¹⁰⁵Te in the d5/2–g7/2 shell model with a Gaussian force

¹⁰⁵Te is modelled as two protons and three neutrons outside an inert ¹⁰⁰Sn core, in the finite basis of the orbits 1d5/2 and 0g7/2 at ε = 0 and 0.2 MeV. They interact only through the force v exp(−r₁₂²/(0.6 b)²), for oscillator orbitals of length b, with v = −60, −60, 0 and 0 MeV in triplet-even, singlet-even, triplet-odd and singlet-odd states. Bound the ground-state energy E, the lowest of 2,947 levels.

Bounds are rounded outwards (lower ones down, upper ones up). Gaps come from the printed numbers.

Diagonal elements of the interaction V, in MeV:
d5/2–d5/2, J = 0…5: −1.13, −0.63, −0.32, −0.43, −0.16, −0.80
d5/2–g7/2, J = 1…6: −1.23, −0.52, −0.36, −0.34, −0.18, −0.49 (T = 0) and 0, −0.05, −0.01, −0.13, −0.02, −0.42 (T = 1)
g7/2–g7/2, J = 0…7: −1.23, −0.73, −0.37, −0.39, −0.18, −0.41, −0.10, −0.89
Between J = 0 pairs in d5/2, g7/2, V ≈ [−1.13, −0.54; −0.54, −1.23].

Average over all determinants of protons (d5/2)², neutrons (d5/2)³. Pair counts times means of the unrounded V, isospin 0 then 1, are 3.5·(−0.655) + 6.5·(−0.279) for d5/2–d5/2. With Σε = 0, this centroid gives E ≤ −4.10.

H is the sum over 10 pairs of V + (ε₁ + ε₂)/4, whose lowest eigenvalues, with their (J, T), are at least −1.673 (0, 1), −1.415 (1, 0), −0.810 (5, 0) and −0.791 (7, 0). So E ≥ 10·(−1.673) ≥ −16.73. By Sasaki's bound one pair state holds at most (5 − 1)/2 = 2 pairs, so filling the multiplets gives E ≥ 6·(−1.673) + 4·(−1.415) ≥ −15.70.

Minimizing ⟨H⟩ over two-body density matrices that obey necessary conditions gives a lower bound. Coupled to good angular momentum, the matrix has 43 entries, with ⟨T²⟩ ≥ 3/4. D, Q and G require ⟨O†O⟩ ≥ 0 for O = aa, a†a† and a†a, and T1 and T2 require ⟨O†O + OO†⟩ ≥ 0 for a†a†a† and a†a†a, in blocks labelled by the rank and isospin of O. Where a row's optimum clearly violates a block not yet imposed, one is named.
conditions | blocks, largest size | E ≥ | gap | violated eigenvalue | time
D | 14, 3 | −16.73 | 428% | G(1, 0): −0.62 | 20 ms
DQ | 28, 3 | −16.73 | 428% | G(1, 0): −0.62 | 30 ms
DG | 30, 4 | −8.42 | 81% | T2(5/2, 1/2): −0.082 | 50 ms
DQG | 44, 4 | −8.42 | 81% | T2(5/2, 1/2): −0.082 | 70 ms
+T1 | 63, 17 | −8.42 | 81% | T2(5/2, 1/2): −0.082 | 0.2 s
+T2 | 84, 49 | −7.65 | 49% | – | 0.7 s
From above, Hartree–Fock (0.1 s) gives −5.24 and diagonalization (2,947 states, 70 ms) gives −6.49. So −7.65 ≤ E ≤ −6.49 MeV, with the lower bound from the +T2 row, whose own certificate isn't printed. Gaps to that upper bound are shares of 2.39 MeV, the trial state's gain below the centroid.

In the trial state, the DQG certificate's squares make up its gap of 1.93 MeV (G 71%, D 29%). Of its 16 G blocks, these matter most. Listed, from unrounded values, are the lowest eigenvalue at the DQ optimum, the MeV lost if the block is dropped, its squares' value in the trial state, and the main transitions in its leading square.
block | eigenvalue | loss | value | transitions
(5, 0) | −0.62 | 0.60 | 0.28 | 35% g7/2→d5/2, 34% g7/2→g7/2, 19% d5/2→g7/2
(1, 0) | −0.62 | 0.48 | 0.27 | 41% g7/2→g7/2, 27% g7/2→d5/2, 22% d5/2→d5/2
(3, 0) | −0.62 | 0.39 | 0.27 | 71% g7/2→g7/2, 22% d5/2→d5/2, 5% g7/2→d5/2
(6, 0) | −0.54 | 0.16 | 0.15 | 60% g7/2→d5/2, 40% d5/2→g7/2
(1, 1) | −0.07 | 0.15 | 0.37 | 53% g7/2→g7/2, 31% d5/2→d5/2, 10% g7/2→d5/2

The orbits' occupations (uncertified), and the number of pairs in the fullest J = 0 isotriplet, with I the total spin:
optimum | d5/2 | g7/2 | pairs | ⟨I²⟩
DQ | 2.50 | 2.50 | 10.00 | −183.8
DQG | 2.67 | 2.33 | 2.38 | 0.0
+T1 | 2.67 | 2.33 | 2.38 | 0.0
+T2 | 2.84 | 2.16 | 2.02 | 1.1
Hartree–Fock | 4.99 | 0.01 | 1.00 | 13.5
diagonalization | 3.65 | 1.35 | 1.62 | 8.8

With ⟨H⟩ ≤ −6.49 added, the last rung proves that the lowest state has, on average, 0.27 to 4.99 nucleons in d5/2 and 0.01 to 4.73 in g7/2.